Two qubits, and two modes with transverse coupling

With Pauli matrices X, Y, Z and untruncated oscillators a and b, in units of a's quantum,
H = 0.25Z₁ + 0.5Z₂ + a†a + 2b†b + 0.4X₂(a + a†) + 0.6(X₁ + X₂)(b + b†).
Bound the ground energy E from below, by sums of squares and by constraints on the ground state's moments.

Bounds are rounded outwards (lower ones down, upper ones up). Gaps and percentages come from the printed numbers, unless stated otherwise.

H is real and commutes with Z₁Z₂(−1)^(a†a + b†b). A Ritz state with up to 8 quanta gives E ≤ −1.20616744, which is S ≈ 0.456 below the uncoupled level at −0.750. Dropping the squares A†A with A = 0.4X₂ + a and 2A†A with A = 0.3(X₁ + X₂) + b leaves −0.52 + 0.25Z₁ + 0.5Z₂ − 0.36X₁X₂, so E ≥ −1.3520, a gap of 0.32 S.

Any other squares A†A may be dropped too, if what remains acts on the qubits alone. Letting A combine a, a†, b, b† and qubit operators of the same symmetry gives −1.2219, closing 89% of that gap. Further terms in A, the best pair first, with the runners-up in brackets:
Z₂b and Z₂b†: −1.2151, 94% closed (in their place, the pair with Z₂a would reach about −1.2152 and that with Z₁Z₂a −1.2152).
X₁X₂a and X₁X₂a†: −1.2110, 97% closed (in their place, the pair with Z₂a would reach about −1.2111 and that with Z₁Z₂a −1.2112).
Z₁b and Z₁b†: −1.2091, 98% closed (in their place, the pair with Z₂a would reach about −1.2093 and that with iX₁Y₂b −1.2096).
Z₂a and Z₂a†: −1.2081, 99% closed (in their place, the pair with X₁X₂b would reach about −1.2081 and that with Z₁Z₂a −1.2086).
X₁X₂b and X₁X₂b†: −1.20680, 99.6% closed (in their place, the pair with iY₁X₂b would reach about −1.20745 and that with iX₁Y₂b −1.20768).

Pruned and rounded, such a certificate is H = R + Σ Qᵢⱼvᵢ†vⱼ, with Q positive semidefinite and given by its lower triangle:
v = (X₂, iY₂, X₁Z₂, iY₁Z₂, a, a†, b, Z₂b, Z₂b†),
Q = [0.288; −0.25, 0.431; 0.058, 0, 0.36; 0, 0.04, −0.125, 0.093; 0.334, −0.07, −0.028, 0.008, 0.972; 0.066, −0.07, 0.028, 0.008, 0, 0.028; 0, 0, 0, 0, 0, 0, 0.001; −0.066, 0.547, 0.583, −0.038, 0.028, 0.018, 0, 1.96; −0.066, 0.053, 0.017, −0.038, −0.018, −0.028, 0, 0, 0.039].
Expanding reproduces H's terms with oscillators, for example:
X₂a: 0.334 + 0.066 = 0.4
X₁b: 0.583 + 0.017 = 0.6
X₂b: 0.547 + 0.053 = 0.6
a†a: 0.972 + 0.028 = 1
b†b: 0.001 + 1.96 + 0.039 = 2
iY₂a: 0.07 − 0.07 = 0
iY₁b: 0.038 − 0.038 = 0
iY₂b: 0.066 − 0.066 = 0
X₁Z₂a: −0.028 + 0.028 = 0
iY₁Z₂a: −0.008 + 0.008 = 0
What remains is R = −1.239, so E ≥ −1.239. This short version closes 77% of the first gap.

Allowing every A that is linear in the oscillators is the same as minimizing ⟨H⟩ over moments of degree 2 with all ⟨A†A⟩ ≥ 0, and gives −1.20634. An eigenstate also has ⟨[H, O]⟩ = 0, which that optimum violates. Of the most violated cases, these four gain most, with shares from unrounded bounds:
[H, X₁X₂a²] = −0.8X₁a − 2X₁X₂a² + iX₁Y₂a² + 0.5iY₁X₂a² has the mean 0.0070. Imposed alone, it closes 4.0% of what is left.
[H, Z₁X₂a] = −0.4Z₁ − Z₁X₂a + iZ₁Y₂a − 1.2i(Y₁X₂ab + Y₁X₂b†a) has the mean −0.0019. Imposed alone, it closes under 1% of what is left.
[H, iY₁a] = −0.4iY₁X₂ + 0.5X₁a − iY₁a − 1.2(Z₁ab + Z₁b†a) has the mean 0.0020. Imposed alone, it closes under 1% of what is left.
[H, X₁X₂ab] = −0.6(X₁a + X₂a) − 0.4X₁b − 3X₁X₂ab + iX₁Y₂ab + 0.5iY₁X₂ab has the mean −0.0019. Imposed alone, it closes under 1% of what is left.
A ground state has ⟨O†[H, O]⟩ ≥ 0 as well, since O cannot lower its energy. The cases that limit the fourth moments are
O = a²: ⟨0.8X₂a†²a + 2a†²a²⟩ ≤ 0.
O = ab: ⟨0.6(X₁a†b†a + X₂a†b†a) + 0.4X₂a†b†b + 3a†b†ab⟩ ≤ 0.
O = b²: ⟨1.2(X₁b†²b + X₂b†²b) + 4b†²b²⟩ ≤ 0.

In the table O runs over the products whose commutator fits the degree, and ⟨Oᵢ†[H, Oⱼ]⟩ is a positive matrix.
constraints | moments | lower bound | gap/S | time
degree 2: squares | 65 | −1.20634 | 3.8e-4 | 10 ms
and [H, O] | 65 | −1.206257 | 2.0e-4 | 20 ms
and O†[H, O] | 65 | −1.206245 | 1.7e-4 | 50 ms
degree 4: squares alone | 291 | −1.20634 | 3.8e-4 | 0.2 s
and O†[H, O] for O = a², ab, b² | 291 | −1.2061699 | 5.4e-6 | 0.1 s
and [H, O] | 291 | −1.20616842 | 2.1e-6 | 0.2 s
and O†[H, O] | 291 | −1.20616747 | 6.6e-8 | 1 s
Squares of degree 4 alone gain nothing, as their quartic terms cannot cancel. The solver's residuals are bounded with the ground state's ‖aᵏψ‖ ≤ 0.4ᵏ and ‖bᵏψ‖ ≤ 0.6ᵏ, which follow from taking those powers for O. Maximizing ⟨H⟩ under the last row's constraints gives E ≤ −1.206157 with no trial state.

With ⟨H⟩ held below the Ritz bound, the sixth row encloses these moments of the equal mixture of ground states:
moment | first row's optimum (uncertified) | proved
⟨Z₁⟩ | −0.727 | [−0.7272, −0.7270]
⟨Z₂⟩ | −0.708 | [−0.7083, −0.7082]
⟨X₂a⟩ | −0.265 | [−0.2644, −0.2643]
⟨X₁b⟩ | −0.411 | [−0.4106, −0.4105]
⟨X₂b⟩ | −0.386 | [−0.3863, −0.3862]
⟨a²⟩ | 0.106 | [0.1057, 0.1058]
⟨a†a⟩ | 0.076 | [0.0758, 0.0759]
⟨b†b⟩ | 0.211 | [0.2107, 0.2108]